A quantum Hall bilayer at total filling 2/5 of graphene's N = 2 Landau level, with bare Coulomb repulsion

Spin-polarized electrons, half in each of two infinite planes, are confined to graphene's N = 2 Landau level, at total filling ν = 2/5, with no tunnelling. Lengths are in magnetic lengths ℓ, and energies in e²/ℓ. The pair potential is v(r) = 1/r, with transform v̂(k) = 2π/k. The level's form factor is F = 1 − (3/4)x + (1/16)x², with x = k². Between the layers it is v_o = v(√(r² + d²)), for separations d = 0.5, 1.5 and 4. We bound ε, the least interaction energy per particle less the uniform mean field, in this projected model.

Bounds are rounded outwards: lower ones and their terms down, and upper ones (the trial states' energies) up. Gaps and percentages come from the printed numbers.

A particle has on average aₘ ≥ 0 partners of relative angular momentum m in its own layer, and bₘ ≥ 0 in the other. The guiding centres Rⱼ have three nonnegative structure factors s = ⟨|Σⱼσⱼ exp(ik·Rⱼ)|²⟩/N, averaged over angles. In s₊, σ = 1 and the mean density's peak is removed; in s₋, σ = ±1 by layer; and in sₓ, σ flips the layer. With [f] = ∫s f exp(−x/2) dx, x = k² and Laguerre's Lₘ(x),

aₘ = 2/5 − 2(−1)ᵐ + ([Lₘ]₊ + [Lₘ]₋)/2, bₘ = 2/5 + ([Lₘ]₊ − [Lₘ]₋)/2, [Lₘ]ₓ = (−1)ᵐ(2 − bₘ).

The last relation holds because swapping a pair's labels is, by the statistics, swapping its positions. Likewise aₘ = 0 for even m. With U_± = F²(v̂ ± v̂_o)/(8π), ε = ε₀ + ([U₊]₊ + [U₋]₋)/2, where ε₀ = −½∫(U₊ + U₋) exp(−x/2) dx = −0.35495, rounded down. Since s ≥ 0, any W ≤ U has [W] ≤ [U], and any Y ≥ 0 has [Y] ≥ 0. A certificate is a W whose moment the constraints bound from below. Interval arithmetic proves each inequality for all x > 0.

d = 0.5.
W₊ = 0.05505L₀ + 0.0084L₁ + 0.0329L₂ + 0.0273L₃ + 0.01335L₄ + 0.00205L₅ = 0.13905 − 0.21975x + 0.2154x²/2 − 0.1012x³/6 + 0.0236x⁴/24 − 0.00205x⁵/120 ≤ U₊
W₋ = 0.03635L₀ + 0.0085L₁ + 0.0211L₂ + 0.0167L₃ + 0.00845L₄ + 0.00135L₅ = 0.09245 − 0.14135x + 0.1354x²/2 − 0.064x³/6 + 0.0152x⁴/24 − 0.00135x⁵/120 ≤ U₋
Y = 0.0002L₀ − 0.0001L₁ + 0.0002L₂ + 0.0001L₄ − 0.0001L₅ = 0.0003 − 0.0002x − 0.0002x²/2 + 0.0006x³/6 − 0.0004x⁴/24 + 0.0001x⁵/120 ≥ 0

x | 0.5 | 1 | 1.4 | 1.6 | 2.2 | 4.9 | 7.4 | 9.8
U₊ | 0.2470 | 0.0392 | 0.0017 | 0.0005 | 0.0300 | 0.2073 | 0.1468 | 0.0117
W₊ | 0.0541 | 0.0111 | −0.0001 | 0.0003 | 0.0194 | 0.1824 | 0.1454 | −0.0200
U₋ | 0.0432 | 0.0096 | 0.0005 | 0.0001 | 0.0107 | 0.1043 | 0.0868 | 0.0076
W₋ | 0.0374 | 0.0088 | 0.0004 | −0.0001 | 0.0098 | 0.1037 | 0.0808 | −0.0055
Y | 0.0002 | 0.0001 | 0.00004 | 0.00003 | 0.0001 | 0.0014 | 0.0024 | 0.0045

So [W₊]₊ + [W₋]₋ − [Y]ₓ = 0.2044 − 0.2781ν + 0.0189b₀ + 0.0169a₁ + 0.012b₂ + 0.044a₃ + 0.0106b₃ + 0.005b₄ + 0.0034a₅ + 0.0008b₅, and ε ≥ −0.35495 + 0.04658 = −0.30837.

d = 1.5.
W₊ = 0.0559L₀ + 0.0137L₁ + 0.032L₂ + 0.0258L₃ + 0.013L₄ + 0.00255L₅ = 0.14295 − 0.21985x + 0.2129x²/2 − 0.1033x³/6 + 0.02575x⁴/24 − 0.00255x⁵/120 ≤ U₊
W₋ = 0.055L₀ + 0.0138L₁ + 0.031L₂ + 0.0255L₃ + 0.0131L₄ + 0.00265L₅ = 0.14105 − 0.21795x + 0.2126x²/2 − 0.1044x³/6 + 0.02635x⁴/24 − 0.00265x⁵/120 ≤ U₋
Y = 0.0002L₀ − 0.0001L₁ + 0.0001L₂ + 0.0001L₄ − 0.0001L₅ = 0.0002 − 0.0003x²/2 + 0.0006x³/6 − 0.0004x⁴/24 + 0.0001x⁵/120 ≥ 0

x | 0.5 | 1 | 1.5 | 2.1 | 4 | 5.4 | 6.4 | 9.6
U₊ | 0.1953 | 0.0299 | 0.0001 | 0.0172 | 0.1312 | 0.1671 | 0.1554 | 0.0158
W₊ | 0.0576 | 0.0134 | −0.0001 | 0.0113 | 0.1178 | 0.1636 | 0.1547 | −0.0093
U₋ | 0.0949 | 0.0190 | 0.00004 | 0.0137 | 0.1188 | 0.1571 | 0.1485 | 0.0155
W₋ | 0.0565 | 0.0131 | −0.00003 | 0.0114 | 0.1149 | 0.1561 | 0.1438 | −0.0246
Y | 0.0002 | 0.0001 | 0.0001 | 0.0002 | 0.0008 | 0.0012 | 0.0013 | 0.0012

So [W₊]₊ + [W₋]₋ − [Y]ₓ = 0.2308 − 0.2859ν + 0.0011b₀ + 0.0275a₁ + 0.0011b₂ + 0.0513a₃ + 0.0003b₃ + 0.0052a₅, and ε ≥ −0.35495 + 0.05822 = −0.29673.

d = 4.
W₊ = 0.0564L₀ + 0.01395L₁ + 0.03195L₂ + 0.0262L₃ + 0.01345L₄ + 0.00275L₅ = 0.1447 − 0.224x + (7/32)x²/2 − 0.1075x³/6 + 0.0272x⁴/24 − 0.00275x⁵/120 ≤ U₊
W₋ = 0.0565L₀ + 0.01395L₁ + 0.03195L₂ + 0.0262L₃ + 0.01345L₄ + 0.00275L₅ = 0.1448 − 0.224x + (7/32)x²/2 − 0.1075x³/6 + 0.0272x⁴/24 − 0.00275x⁵/120 ≤ U₋
Y = 0.0001L₀ ≥ 0

x | 0.5 | 1 | 1.5 | 2.5 | 4 | 5.7 | 9.4 | 13.8
U₊ | 0.1537 | 0.0249 | 0.0001 | 0.0372 | 0.1250 | 0.1622 | 0.0227 | 0.4385
W₊ | 0.0579 | 0.0133 | −0.0001 | 0.0304 | 0.1187 | 0.1619 | −0.0112 | 0.4301
U₋ | 0.1365 | 0.0240 | 0.00005 | 0.0370 | 0.1250 | 0.1621 | 0.0227 | 0.4385
W₋ | 0.0580 | 0.0134 | −0.00001 | 0.0305 | 0.1188 | 0.1620 | −0.0111 | 0.4302
Y | 0.0001 | 0.0001 | 0.0001 | 0.0001 | 0.0001 | 0.0001 | 0.0001 | 0.0001

So [W₊]₊ + [W₋]₋ − [Y]ₓ = 0.2356 − 0.2894ν + 0.0279a₁ + 0.0524a₃ + 0.0055a₅, and ε ≥ −0.35495 + 0.05992 = −0.29503.

Upper bounds come from Hartree–Fock states. In a coherent one every electron is in the layers' even superposition, and in a staggered one each layer has its own shifted copy of the pattern.

State | d = 0.5 | d = 1.5 | d = 4
coherent uniform occupation | −0.1242 | −0.1079 | −0.0918
coherent stripes | −0.2560 (period 5.6) | −0.2257 (period 5.6) | −0.1908 (period 5.6)
coherent triangular Wigner crystal | −0.2447 | −0.2179 | −0.1830
coherent triangular crystal of 2-particle bubbles | −0.2643 | −0.2328 | −0.1967
coherent triangular crystal of 3-particle bubbles | −0.2559 | −0.2265 | −0.1916
coherent triangular crystal of 4-particle bubbles | −0.2360 | −0.2110 | −0.1797
staggered stripes | −0.2450 (period 10) | −0.2349 (period 5.8) | −0.2346 (period 5.6)
staggered triangular Wigner crystal | −0.2663 | −0.2674 | −0.2675
staggered square Wigner crystal | −0.2623 | −0.2634 | −0.2634
staggered square crystal of 2-particle bubbles | −0.2673 | −0.2463 | −0.2314

Optimized lower bounds follow, first from the pair constraints up to a given m, and last with one group of them left out.

Constraints | d = 0.5 | d = 1.5 | d = 4 | Time
s ≥ 0 alone | −0.3550 | −0.3550 | −0.3550 | –
m ≤ 1 | −0.3550 | −0.3550 | −0.3550 | 0.1 s
m ≤ 3 | −0.3348 | −0.3319 | −0.3318 | 0.2 s
m ≤ 5 | −0.3069 | −0.2956 | −0.2947 | 0.2 s
m ≤ 7 | −0.3065 | −0.2934 | −0.2920 | 0.2 s
m ≤ 11 | −0.3062 | −0.2932 | −0.2920 | 0.3 s
m ≤ 15 | −0.3061 | −0.2931 | −0.2917 | 0.6 s
m ≤ 19 | −0.3061 | −0.2930 | −0.2914 | 0.8 s
m ≤ 19 without the statistics' zeros | −0.3061 | −0.2932 | −0.2916 | –
m ≤ 18 without aₘ ≥ 0 | −0.3529 | −0.3527 | −0.3527 | –
m ≤ 19 without bₘ ≥ 0 | −0.3115 | −0.2936 | −0.2914 | –
m ≤ 19 without sₓ ≥ 0 | −0.3061 | −0.2930 | −0.2914 | –

With gaps relative to the best trial energy:
At d = 0.5, −0.3061 ≤ ε ≤ −0.2673 (15%).
At d = 1.5, −0.2930 ≤ ε ≤ −0.2674 (9.6%).
At d = 4, −0.2914 ≤ ε ≤ −0.2675 (8.9%).

The first amplitudes at the relaxations' optima are uncertified, and 0 means under 0.0005.

m | 0 | 1 | 2 | 3 | 4 | 5 | 6 | 7
pseudopotential Vₘ in a layer | 0.545 | 0.400 | 0.394 | 0.346 | 0.291 | 0.244 | 0.218 | 0.199
d = 0.5, Vₘ across | 0.459 | 0.373 | 0.344 | 0.307 | 0.269 | 0.238 | 0.215 | 0.197
d = 0.5, aₘ | 0 | 0 | 0 | 0 | 0 | 0 | 0 | 2.89
d = 0.5, bₘ | 0 | 1.25 | 0 | 0 | 0 | 0 | 2.61 | 1.04
d = 1.5, Vₘ across | 0.345 | 0.305 | 0.278 | 0.254 | 0.232 | 0.214 | 0.198 | 0.185
d = 1.5, aₘ | 0 | 0 | 0 | 0 | 0 | 0 | 0 | 0.86
d = 1.5, bₘ | 0 | 1.32 | 0 | 0 | 0 | 0.72 | 2.10 | 0
d = 4, Vₘ across | 0.203 | 0.192 | 0.182 | 0.173 | 0.165 | 0.158 | 0.152 | 0.146
d = 4, aₘ | 0 | 0 | 0 | 0 | 0 | 0 | 0 | 0.83
d = 4, bₘ | 0 | 1.28 | 0 | 0 | 0.17 | 1.79 | 0 | 0.64